H₄³⁺ as an irregular planar cluster, lowest π state: a two-sided bound from Temple's inequality, with the next level bounded by Sturmians

An electron moves around these fixed nuclei, with positions (x, y, z) in bohr:
  1: charge 1 at (−1.6, 0, 0)
  2: charge 1 at (0.1, −0.6, 0)
  3: charge 1 at (0.2, 0.8, 0)
  4: charge 1 at (1.4, −0.1, 0)
E is the lowest level that is odd in z. In atomic units, without the constant repulsion between the nuclei, H = −∇²/2 + V, where V is the sum over the nuclei of −(charge)/(distance from the nucleus). The lowest such state is χ = z times a positive function, as it has no nodes beyond those that its symmetry forces. Since ∇²χ = 0, ∇²(χf) = χΔf, where Δf = ∇²f + 2∇χ·∇f/χ.
A variational calculation with many Gaussians gives E ≈ −1.3156 (computed). It guides the search, but the proof does not rely on it. The task is to bound E from both sides, without a basis set. Proved bounds are rounded outwards at each step, and the window comes from the printed bounds.

Let E₁ be the next level among states that are odd in z, as the lowest one is. On these states (H − E)(H − E₁) ≥ 0, as no level lies between. For a trial state with mean ⟨H⟩ < E₁ and variance σ² = ⟨H²⟩ − ⟨H⟩², that gives
  ⟨H⟩ − σ²/(E₁ − ⟨H⟩) ≤ E ≤ ⟨H⟩ (Temple's inequality).
E₁ may be replaced by a proved lower bound that is still above ⟨H⟩, but not by a variational estimate, which is too high. So first bound E₁ from below.

Let T = (k² − ∇²)/2. By the Birman–Schwinger principle, H has as many levels below −k²/2 as −kT⁻¹V has eigenvalues above k. For one nucleus of charge Z, that operator's eigenvalues are Z/n, and its eigenfunctions are the Sturmians of shell n, which are hydrogen-like orbitals that all have the exponent k. Keep the shells n ≤ N on each nucleus, and raise its other eigenvalues to Z/(N + 1). In the inner product ⟨f|T|g⟩, that gives
  −kT⁻¹V ≤ C + F,
where the number C is the sum of Z/(N + 1) over the nuclei, and F is the sum of Z(1/n − 1/(N + 1)) times the projection on each shell that is kept. F has finite rank, so its eigenvalues are those of a small matrix of the Sturmians' overlaps. These are polynomials times exponentials, such as (1 + kR) exp(−kR) for two 1s Sturmians a distance R apart. If C plus F's second largest eigenvalue on these states is at most k, then E₁ ≥ −k²/2. Here are the smallest such k, rounded up, as shells are added:
  N | size of the matrix | C | k | F's two largest eigenvalues | −k²/2, rounded down
  2 | 4 | 1.333 | 1.48 | 0.388, 0.145 | −1.10
  3 | 16 | 1.000 | 1.35 | 0.705, 0.341 | −0.92
At k = 1.35, the condition was verified in interval arithmetic, which proves E₁ ≥ −0.92.

Terms that are alike share a coefficient, and are written as sums:
  Σ is over all the nuclei
  Σ_B is over nucleus 2
  Σ_D is over nucleus 4
  Σ_K is over the pair (2, 3), 1.4 apart
  Σ_L is over the pair (2, 4), 1.4 apart
  Σ_M is over the pair (3, 4), 1.5 apart
  Σ_N is over the pair (1, 2), 1.8 apart
  Σ_O is over the pair (1, 3), 2.0 apart
  Σ_T is over the triple (2, 3, 4)
  Σ_U is over the triple (1, 2, 3)
Inside a sum, a, b and d are the electron's distances from the first, second and third nucleus. So |∇a| = 1 and Δa = 4/a, and c = ∇a·∇b is the cosine of the angle between the directions to the two nuclei. Also r² = x² + y² + z².

Now take ψ = χP, with P a combination of Slater-like functions, so that Hψ = χ(VP − ΔP/2). The variance is the mean square of Hψ/ψ − ⟨H⟩, the deviation of the local energy. The tables of regions show where that is large, but do not steer the search. Each round scans a fixed list of functions, with exponents and constants sized from the variational calculation, skipping any that are nearly combinations of those in use. Of the candidates that do not raise ⟨H⟩ too far, it keeps the one that gives the least σ². The others shown are sampled afterwards, favouring a low σ² or ⟨H⟩ but leaving out near-ties with the one kept. These rounds are only computed, and the last state is then treated rigorously.

Using the computed E, draw an exponent at random near 0.9√(−2E), and round it. Start with equal orbitals on all the nuclei, P = Σ(exp(−1.5a)).
Then ⟨H⟩ ≈ −1.27 and σ² ≈ 0.14. Temple's correction is about 0.14/0.35 ≈ 0.40.

Round 1. The variance comes from these regions:
  region | probability | share of σ² | mean deviation there
  within 0.5 of nucleus 1 | under 0.5% | 18% | 2.8
  within 0.5 of nucleus 2 | under 0.5% | 9% | 1.4
  within 0.5 of nucleus 3 | under 0.5% | 10% | 1.6
  within 0.5 of nucleus 4 | under 0.5% | 13% | 1.9
  in between | 95% | 50% | −0.03
  over 3 from every nucleus | 5% | under 0.5% | −0.05
Some of the candidates have these Laplacians:
  f = Σ_B(a exp(−4a)), Δf = Σ_B((4/a − 24 + 16a) exp(−4a)).
  f = Σ_D(a exp(−1.5a)), Δf = Σ_D((4/a − 9 + 2.25a) exp(−1.5a)).
  f = Σ_K(exp(−0.75a − 0.75b)), Δf = Σ_K((−3/a − 3/b + 1.125 + 1.125c) exp(−0.75a − 0.75b)).
  f = y exp(−1.5√(3 + r²))/(3 + r²), Δf = (−10.5y/((3 + r²)√(3 + r²)) − 14y/(3 + r²)² + 2.25r²y/(3 + r²)² + 7.5r²y/((3 + r²)²√(3 + r²)) + 8r²y/(3 + r²)³) exp(−1.5√(3 + r²)).
  f = Σ_N(exp(−2a − 2b)), Δf = Σ_N((−8/a − 8/b + 8 + 8c) exp(−2a − 2b)).
With the coefficients that minimize σ² for each of the 90 candidates, the results include:
  function | its coefficient | ⟨H⟩ | σ²
  Σ_B(a exp(−4a)) | −0.65 | −1.275 | 0.143
  Σ_T(exp(−0.5a − 0.5b − 0.5d)) | 16 | −1.291 | 0.0291
  Σ_D(a exp(−1.5a)) | 1.5 | −1.251 | 0.0695
  Σ_K(exp(−0.75a − 0.75b)) | 6.8 | −1.304 | 0.0453
  Σ_U((a + b + d) exp(−0.5a − 0.5b − 0.5d)) | 1.4 | −1.274 | 0.0352
  y exp(−1.5√(3 + r²))/(3 + r²) | no gain (meaning under about 1%)
  Σ_N(exp(−2a − 2b)) | −5.3 | −1.276 | 0.135
Keep Σ_T(exp(−0.5a − 0.5b − 0.5d)). Rounded, P = Σ(exp(−1.5a)) + 20 Σ_T(exp(−0.5a − 0.5b − 0.5d)).
Then ⟨H⟩ ≈ −1.289 and σ² ≈ 0.029. Temple's correction is about 0.029/0.37 ≈ 0.078.

Round 2. The variance comes from these regions:
  region | probability | share of σ² | mean deviation there
  within 0.5 of nucleus 2 | under 0.5% | 3% | 0.40
  within 0.5 of nucleus 3 | under 0.5% | 4% | 0.5
  within 0.5 of nucleus 4 | under 0.5% | 6% | 0.6
  over 3 from every nucleus | 5% | under 0.5% | −0.026
  elsewhere | 95% | 87% | −0.01
Some of the candidates have these Laplacians:
  f = z² exp(−1.5√(10 + r²))/(10 + r²), Δf = (6/(10 + r²) − 13.5z²/((10 + r²)√(10 + r²)) − 18z²/(10 + r²)² + 2.25r²z²/(10 + r²)² + 7.5r²z²/((10 + r²)²√(10 + r²)) + 8r²z²/(10 + r²)³) exp(−1.5√(10 + r²)).
  f = y² exp(−1.5√(10 + r²))/(10 + r²), Δf = (2/(10 + r²) − 13.5y²/((10 + r²)√(10 + r²)) − 18y²/(10 + r²)² + 2.25r²y²/(10 + r²)² + 7.5r²y²/((10 + r²)²√(10 + r²)) + 8r²y²/(10 + r²)³) exp(−1.5√(10 + r²)).
  f = x exp(−1.5√(3 + r²))/(3 + r²), Δf = (−10.5x/((3 + r²)√(3 + r²)) − 14x/(3 + r²)² + 2.25r²x/(3 + r²)² + 7.5r²x/((3 + r²)²√(3 + r²)) + 8r²x/(3 + r²)³) exp(−1.5√(3 + r²)).
  f = y² exp(−2√(3 + r²)), Δf = (2 + 4r²y²/(3 + r²) + 2r²y²/((3 + r²)√(3 + r²)) − 18y²/√(3 + r²)) exp(−2√(3 + r²)).
With the coefficients that minimize σ² for each of the 89 candidates, the results include:
  function | its coefficient | ⟨H⟩ | σ²
  z² exp(−1.5√(10 + r²))/(10 + r²) | 72 | −1.2943 | 0.0261
  y² exp(−1.5√(10 + r²))/(10 + r²) | 79 | −1.2916 | 0.0280
  Σ_U((a + b + d) exp(−0.5a − 0.5b − 0.5d)) | 1.9 | −1.3072 | 0.0104
  x exp(−1.5√(3 + r²))/(3 + r²) | −120 | −1.3105 | 0.0132
  y² exp(−2√(3 + r²)) | 6.2 | −1.2917 | 0.0276
Keep Σ_U((a + b + d) exp(−0.5a − 0.5b − 0.5d)). Rounded, P = Σ(exp(−1.5a)) + 15 Σ_T(exp(−0.5a − 0.5b − 0.5d)) + 2 Σ_U((a + b + d) exp(−0.5a − 0.5b − 0.5d)).
Then ⟨H⟩ ≈ −1.307 and σ² ≈ 0.010. Temple's correction is about 0.010/0.39 ≈ 0.026.

Round 3. The variance comes from these regions:
  region | probability | share of σ² | mean deviation there
  within 0.5 of nucleus 1 | under 0.5% | 1% | −0.05
  within 0.5 of nucleus 2 | under 0.5% | 1% | 0.01
  within 0.5 of nucleus 3 | under 0.5% | 1% | 0.09
  within 0.5 of nucleus 4 | under 0.5% | 2% | 0.32
  in between | 92% | 85% | −0.01
  over 3 from every nucleus | 8% | 10% | 0.12
Some of the candidates have these Laplacians:
  f = Σ_K((a² − b²) exp(−4a)), Δf = Σ_K((−32a + 16b²/a + 16a² − 16b² + 16bc) exp(−4a)).
  f = Σ_O((a + b)² exp(−0.75a − 0.75b)), Δf = Σ_O((8(a + b)/a − 3(a + b)²/a + 8(a + b)/b − 3(a + b)²/b + 4(1 + c) − 6(1 + c)(a + b) + 1.125(1 + c)(a + b)²) exp(−0.75a − 0.75b)).
  f = Σ_M((b − a) exp(−1.5b)), Δf = Σ_M((−4/a + 4/b − 9 + 6a/b − 2.25a + 2.25b + 3c) exp(−1.5b)).
With the coefficients that minimize σ² for each of the 88 candidates, the results include:
  function | its coefficient | ⟨H⟩ | σ²
  Σ_K((a² − b²) exp(−4a)) | no gain
  Σ_D(a exp(−1.5a)) | no gain
  Σ_O((a + b)² exp(−0.75a − 0.75b)) | −0.53 | −1.3130 | 0.00513
  x exp(−1.5√(3 + r²))/(3 + r²) | −85 | −1.3125 | 0.00543
  Σ_M((b − a) exp(−1.5b)) | 0.24 | −1.3078 | 0.0101
Keep Σ_O((a + b)² exp(−0.75a − 0.75b)). Rounded, P = Σ(exp(−1.5a)) + 20 Σ_T(exp(−0.5a − 0.5b − 0.5d)) + 4.4 Σ_U((a + b + d) exp(−0.5a − 0.5b − 0.5d)) − 0.5 Σ_O((a + b)² exp(−0.75a − 0.75b)).
Then ⟨H⟩ ≈ −1.313 and σ² ≈ 0.0052. Temple's correction is about 0.0052/0.39 ≈ 0.013.

Round 4. The variance comes from these regions:
  region | probability | share of σ² | mean deviation there
  within 0.5 of nucleus 1 | under 0.5% | 1% | −0.05
  within 0.5 of nucleus 2 | under 0.5% | 1% | −0.08
  within 0.5 of nucleus 3 | under 0.5% | 1% | 0.06
  within 0.5 of nucleus 4 | under 0.5% | 2% | 0.18
  in between | 95% | 88% | within ±0.005
  over 3 from every nucleus | 5% | 7% | within ±0.005
Some of the candidates have these Laplacians:
  f = Σ_N(exp(−a − b)), Δf = Σ_N((−4/a − 4/b + 2 + 2c) exp(−a − b)).
  f = Σ_N(exp(−1.2a − 0.3b)), Δf = Σ_N((−4.8/a − 1.2/b + 0.09(17 + 8c)) exp(−1.2a − 0.3b)).
  f = Σ_L(exp(−0.75a − 0.75b)), Δf = Σ_L((−3/a − 3/b + 1.125 + 1.125c) exp(−0.75a − 0.75b)).
With the coefficients that minimize σ² for each of the 87 candidates, the results include:
  function | its coefficient | ⟨H⟩ | σ²
  Σ_N(exp(−a − b)) | 17 | −1.3143 | 0.00246
  Σ_N(exp(−2a − 2b)) | 35 | −1.3137 | 0.00344
  Σ_N(exp(−1.2a − 0.3b)) | 0.86 | −1.3131 | 0.00504
  x exp(−1.5√(3 + r²))/(3 + r²) | −65 | −1.3144 | 0.00312
  Σ_L(exp(−0.75a − 0.75b)) | no gain
Keep Σ_N(exp(−a − b)). Rounded, P = Σ(exp(−1.5a)) + 50 Σ_T(exp(−0.5a − 0.5b − 0.5d)) + 9 Σ_U((a + b + d) exp(−0.5a − 0.5b − 0.5d)) − 0.98 Σ_O((a + b)² exp(−0.75a − 0.75b)) + 17 Σ_N(exp(−a − b)).
Then ⟨H⟩ ≈ −1.3143 and σ² ≈ 0.0025. Temple's correction is about 0.0025/0.39 ≈ 0.0064.

Round 5. The variance comes from these regions:
  region | probability | share of σ² | mean deviation there
  within 0.5 of nucleus 1 | under 0.5% | 2% | 0.21
  within 0.5 of nucleus 2 | under 0.5% | 2% | 0.09
  within 0.5 of nucleus 3 | under 0.5% | 3% | −0.09
  within 0.5 of nucleus 4 | under 0.5% | 1% | 0.05
  in between | 95% | 83% | within ±0.0005
  over 3 from every nucleus | 5% | 9% | within ±0.005
Some of the candidates have these Laplacians:
  f = Σ_D(exp(−4a)), Δf = Σ_D((16 − 16/a) exp(−4a)).
  f = x² exp(−2√(10 + r²)), Δf = (2 + 4r²x²/(10 + r²) + 2r²x²/((10 + r²)√(10 + r²)) − 18x²/√(10 + r²)) exp(−2√(10 + r²)).
  f = Σ_O(exp(−0.3a − 1.2b)), Δf = Σ_O((−1.2/a − 4.8/b + 0.09(17 + 8c)) exp(−0.3a − 1.2b)).
  f = Σ_L(a² exp(−1.5b)), Δf = Σ_L((10 − 6a²/b + 2.25a² − 6ac) exp(−1.5b)).
With the coefficients that minimize σ² for each of the 86 candidates, the results include:
  function | its coefficient | ⟨H⟩ | σ²
  y² exp(−2√(3 + r²)) | no gain
  Σ_D(exp(−4a)) | no gain
  x² exp(−2√(10 + r²)) | no gain
  Σ_O(exp(−0.3a − 1.2b)) | 12 | −1.3149 | 0.00165
  Σ_K(exp(−0.75a − 0.75b)) | 6.3 | −1.3147 | 0.00187
  Σ_L(a² exp(−1.5b)) | no gain
Keep Σ_O(exp(−0.3a − 1.2b)). Rounded, P = Σ(exp(−1.5a)) + 110 Σ_T(exp(−0.5a − 0.5b − 0.5d)) + 20 Σ_U((a + b + d) exp(−0.5a − 0.5b − 0.5d)) − 2 Σ_O((a + b)² exp(−0.75a − 0.75b)) + 50 Σ_N(exp(−a − b)) + 12 Σ_O(exp(−0.3a − 1.2b)).
Then ⟨H⟩ ≈ −1.3149 and σ² ≈ 0.0017. Temple's correction is about 0.0017/0.39 ≈ 0.0044.

Round 6. The variance comes from these regions:
  region | probability | share of σ² | mean deviation there
  within 0.5 of nucleus 1 | under 0.5% | 3% | 0.20
  within 0.5 of nucleus 2 | under 0.5% | 1% | 0.04
  within 0.5 of nucleus 3 | under 0.5% | 4% | 0.11
  within 0.5 of nucleus 4 | under 0.5% | 3% | −0.11
  in between | 95% | 80% | −0.001
  over 3 from every nucleus | 5% | 9% | 0.01
Some of the candidates have these Laplacians:
  f = Σ_L(exp(−0.75a − 1.5b)), Δf = Σ_L((−3/a − 6/b + 2.8125 + 2.25c) exp(−0.75a − 1.5b)).
  f = Σ_K(exp(−0.75a − 1.5b)), Δf = Σ_K((−3/a − 6/b + 2.8125 + 2.25c) exp(−0.75a − 1.5b)).
  f = Σ_B(exp(−4a)), Δf = Σ_B((16 − 16/a) exp(−4a)).
  f = Σ_M(exp(−1.5a)/(2 + b)), Δf = Σ_M((−6/(a(2 + b)) + 2.25/(2 + b) − 4/(b(2 + b)²) + 3c/(2 + b)² + 2/(2 + b)³) exp(−1.5a)).
With the coefficients that minimize σ² for each of the 85 candidates, the results include:
  function | its coefficient | ⟨H⟩ | σ²
  Σ_L(exp(−0.75a − 1.5b)) | no gain
  Σ_K(exp(−0.75a − 1.5b)) | −13 | −1.31502 | 0.00152
  Σ_B(exp(−4a)) | no gain
  x exp(−1.5√(3 + r²))/(3 + r²) | −84 | −1.31496 | 0.00145
  Σ_M(exp(−1.5a)/(2 + b)) | −23 | −1.31518 | 0.00102
Keep Σ_M(exp(−1.5a)/(2 + b)). Rounded, P = Σ(exp(−1.5a)) + 63 Σ_T(exp(−0.5a − 0.5b − 0.5d)) + 9 Σ_U((a + b + d) exp(−0.5a − 0.5b − 0.5d)) − 0.9 Σ_O((a + b)² exp(−0.75a − 0.75b)) + 23 Σ_N(exp(−a − b)) + 17 Σ_O(exp(−0.3a − 1.2b)) − 23 Σ_M(exp(−1.5a)/(2 + b)).
Then ⟨H⟩ ≈ −1.3152 and σ² ≈ 0.0010. Temple's correction is about 0.0010/0.40 ≈ 0.0025.

Round 7. The variance comes from these regions:
  region | probability | share of σ² | mean deviation there
  within 0.5 of nucleus 1 | under 0.5% | 3% | 0.17
  within 0.5 of nucleus 2 | under 0.5% | 3% | 0.06
  within 0.5 of nucleus 3 | under 0.5% | 1% | −0.01
  within 0.5 of nucleus 4 | under 0.5% | 3% | −0.07
  in between | 95% | 81% | −0.001
  over 3 from every nucleus | 5% | 9% | 0.012
Some of the candidates have these Laplacians:
  f = Σ_N(exp(−1.5a)/(2 + b)), Δf = Σ_N((−6/(a(2 + b)) + 2.25/(2 + b) − 4/(b(2 + b)²) + 3c/(2 + b)² + 2/(2 + b)³) exp(−1.5a)).
  f = Σ_O((a² − b²) exp(−4a)), Δf = Σ_O((−32a + 16b²/a + 16a² − 16b² + 16bc) exp(−4a)).
  f = Σ_D(a exp(−4a)), Δf = Σ_D((4/a − 24 + 16a) exp(−4a)).
  f = Σ_B(a exp(−2a)), Δf = Σ_B((4/a − 12 + 4a) exp(−2a)).
With the coefficients that minimize σ² for each of the 84 candidates, the results include:
  function | its coefficient | ⟨H⟩ | σ²
  Σ_N(exp(−1.5a)/(2 + b)) | −4.0 | −1.31523 | 8.87×10⁻⁴
  z² exp(−1.5√(10 + r²))/(10 + r²) | −71 | −1.31521 | 9.76×10⁻⁴
  Σ_O((a² − b²) exp(−4a)) | 0.15 | −1.31519 | 9.79×10⁻⁴
  Σ_D(a exp(−4a)) | no gain
  Σ_B(a exp(−2a)) | 3.0 | −1.31534 | 7.85×10⁻⁴
  Σ_N(exp(−1.2a − 0.3b)) | −1.9 | −1.31521 | 9.06×10⁻⁴
Keep Σ_B(a exp(−2a)). Rounded, P = Σ(exp(−1.5a)) + 44 Σ_T(exp(−0.5a − 0.5b − 0.5d)) + 6 Σ_U((a + b + d) exp(−0.5a − 0.5b − 0.5d)) − 0.6 Σ_O((a + b)² exp(−0.75a − 0.75b)) + 16 Σ_N(exp(−a − b)) + 13 Σ_O(exp(−0.3a − 1.2b)) − 17 Σ_M(exp(−1.5a)/(2 + b)) + 3 Σ_B(a exp(−2a)).
Then ⟨H⟩ ≈ −1.3153 and σ² ≈ 8.0×10⁻⁴. Temple's correction is about 8.0×10⁻⁴/0.40 ≈ 0.0020.
One more round still finds a gain, but only seven rounds were planned, so stop here.

For the last state kept, integration with interval arithmetic on boxes, with separate bounds at the nuclei and far away, gives −1.31548 ≤ ⟨H⟩ ≤ −1.31514 and σ² ≤ 8.12×10⁻⁴. Temple's correction is at most 8.12×10⁻⁴/0.395 ≤ 0.00206, which proves −1.31754 ≤ E ≤ −1.31514, a window of 0.0024.